Replacing the long-range repulsion in a C₁₂H₁₂ hydrocarbon with one octagon by a short-range lower bound

The molecule is C₁₂H₁₂, with the SMILES C=CC1=CC=CC(C=C)=CC=C1. Its 12 carbons, numbered in that order, have one π orbital each, and the 12 bonds are 1–2–…–9, 10–11–12, 3–12 and 7–10. The Hamiltonian is H = −Σ tᵢⱼhᵢⱼ + U Σ nᵢ↑nᵢ↓ + Σ Vᵢⱼ(nᵢ − 1)(nⱼ − 1), where hᵢⱼ = Σσ (c†ᵢσ cⱼσ + h.c.) hops along a bond. The hopping tᵢⱼ is 2.6 eV on 1–2 and 8–9, 2.2 eV on 2–3 and 7–8, and 2.4 eV on the other bonds, with U = 11.26 eV. The geometry is idealized as flat, with bonds of 1.4 Å, regular rings, radial bonds from the rings and 120° angles in the chains; 1–2–3–4 and 10–7–8–9 are trans. The last sum has each pair of atoms once. At r Å apart, Vᵢⱼ is Ohno's form U/√(1 + (Ur/14.4)²) rounded to 0.01 eV, which at the shortest distances gives 7.59 eV at 1.40 Å, 5.42 eV at 2.33 Å and 5.25 eV at 2.425 Å.

E₀ is the lowest energy of this finite Pariser–Parr–Pople model with 12 π electrons. How much of the repulsion can a short-range model keep, while staying below it as an operator?

Bounds are rounded outwards (lower ones down, upper ones up), and the uniform repulsion W is rounded down. Errors come from the printed numbers.

Up to one-body terms the repulsion is ½Σᵢⱼ Vᵢⱼnᵢnⱼ, with Vᵢᵢ = U. Its rows for inequivalent atoms are:
atom 1: 11.26, 7.59, 5.25, 3.74, 2.81, 2.43, 2.39, 1.95, 1.73, 2.68, 3.45, 4.91
atom 2: 7.59, 11.26, 7.59, 5.42, 3.67, 2.95, 2.76, 2.19, 1.95, 2.95, 3.67, 5.42
atom 3: 5.25, 7.59, 11.26, 7.59, 4.99, 3.98, 3.72, 2.76, 2.39, 3.98, 4.99, 7.59
atom 4: 3.74, 5.42, 7.59, 11.26, 7.59, 4.99, 3.98, 2.95, 2.68, 3.72, 3.98, 4.99
atom 5: 2.81, 3.67, 4.99, 7.59, 11.26, 7.59, 4.99, 3.67, 3.45, 3.98, 3.72, 3.98
atom 6: 2.43, 2.95, 3.98, 4.99, 7.59, 11.26, 7.59, 5.42, 4.91, 4.99, 3.98, 3.72

Put xᵢ = nᵢ − 1, so that Σxᵢ = 0; all eigenvalues below are on such neutral vectors. If V − W is positive semidefinite on them, dropping ½x·(V − W)x can only lower the energy. This is Onsager's argument, and it leaves the repulsion W and a one-body potential. The simpler model's ground state, tried in the full H, also gives an upper bound. A uniform on-site W can be as large as V's least eigenvalue, 1.718 eV, whose charge pattern is (0.09, −0.16, 0.41, −0.31, 0.30, −0.33, 0.41, −0.16, 0.09, −0.31, 0.30, −0.33). With W = 1.71 eV, the dropped term's mean in H's numerical ground state is spread over V's eigenvectors as follows.

eigenvalue v | ⟨x²⟩ along it | ½(v − 1.71)⟨x²⟩
1.718 | 0.6572 | 0.003
2.038 | 0.5993 | 0.098
2.418 | 0.5546 | 0.196
2.870 | 0.5773 | 0.335
3.490 | 0.5600 | 0.498
4.788 | 0.3294 | 0.507
5.443 | 0.3859 | 0.720
7.224 | 0.1706 | 0.470
11.192 | 0.0775 | 0.367
12.756 | 0.1215 | 0.671
20.835 | 0.0566 | 0.541

A small semidefinite program then chooses, for each of three ranges, a W that is positive semidefinite on neutral vectors and makes that mean nearly least, and V − W ⪰ 0 is checked exactly after rounding. The table has one entry of each symmetry class where some W isn't 0.

atom or pair | V | W on-site | W up to one bond | W up to two bonds
1 | 11.26 | 4.43 | 6.54 | 6.27
2 | 11.26 | 2.02 | 4.49 | 5.66
3 | 11.26 | 0.45 | 3.72 | 5.33
4 | 11.26 | 2.48 | 4.27 | 6.61
5 | 11.26 | 1.98 | 5.27 | 6.20
6 | 11.26 | 1.62 | 4.71 | 5.34
1–2 | 7.59 | 0 | 2.31 | 2.49
2–3 | 7.59 | 0 | 1.03 | 2.21
3–4 | 7.59 | 0 | 1.07 | 2.58
3–12 | 7.59 | 0 | 1.39 | 1.97
4–5 | 7.59 | 0 | 1.92 | 3.04
5–6 | 7.59 | 0 | 1.85 | 2.56
1–3 | 5.25 | 0 | 0 | 0.35
2–4 | 5.42 | 0 | 0 | 1.01
2–12 | 5.42 | 0 | 0 | 0.33
3–5 | 4.99 | 0 | 0 | 0.45
3–11 | 4.99 | 0 | 0 | 0.41
4–6 | 4.99 | 0 | 0 | 0.78
4–12 | 4.99 | 0 | 0 | 0.28

Each interacting model's energy is certified by Barta's inequality in Lieb's cone of spin-reflection-positive states, in about 14 s. The best determinant found, which breaks spin symmetry with |n↑ − n↓| up to 0.48, gives −24.043 eV, which is 1.564 eV above the last row's upper bound. Errors are measured from that bound, as shares of this correlation energy.

W | largest eigenvalue of V − W | dropped term's mean in H's state | Σ⟨nᵢ↑nᵢ↓⟩ in the simpler model | E₀ ≥ | E₀ ≤ | lower bound's error
none (Hartree) | 20.84 | 7.905 | degenerate | −35.525 | – | 634%
uniform on-site | 19.13 | 4.406 | 2.54 | −30.883 | −24.401 | 337%
on-site | 18.70 | 3.551 | 2.42 | −29.902 | −24.571 | 275%
up to one bond | 13.44 | 1.488 | 2.21 | −27.232 | −25.438 | 104%
up to two bonds | 10.71 | 0.732 | 2.13 | −26.386 | −25.551 | 50%
all of V | 0.00 | 0.000 | 2.04 | −25.608 | −25.607 | –

Cutting V off in the fluctuations x, while keeping the one-body potential, isn't safe. Taking U alone or U and the bonds' Vᵢⱼ as W leaves least eigenvalues of −9.54 and −11.23 eV in V − W, and gives energies of about −14.985 and −35.812 eV, the first of which is above E₀.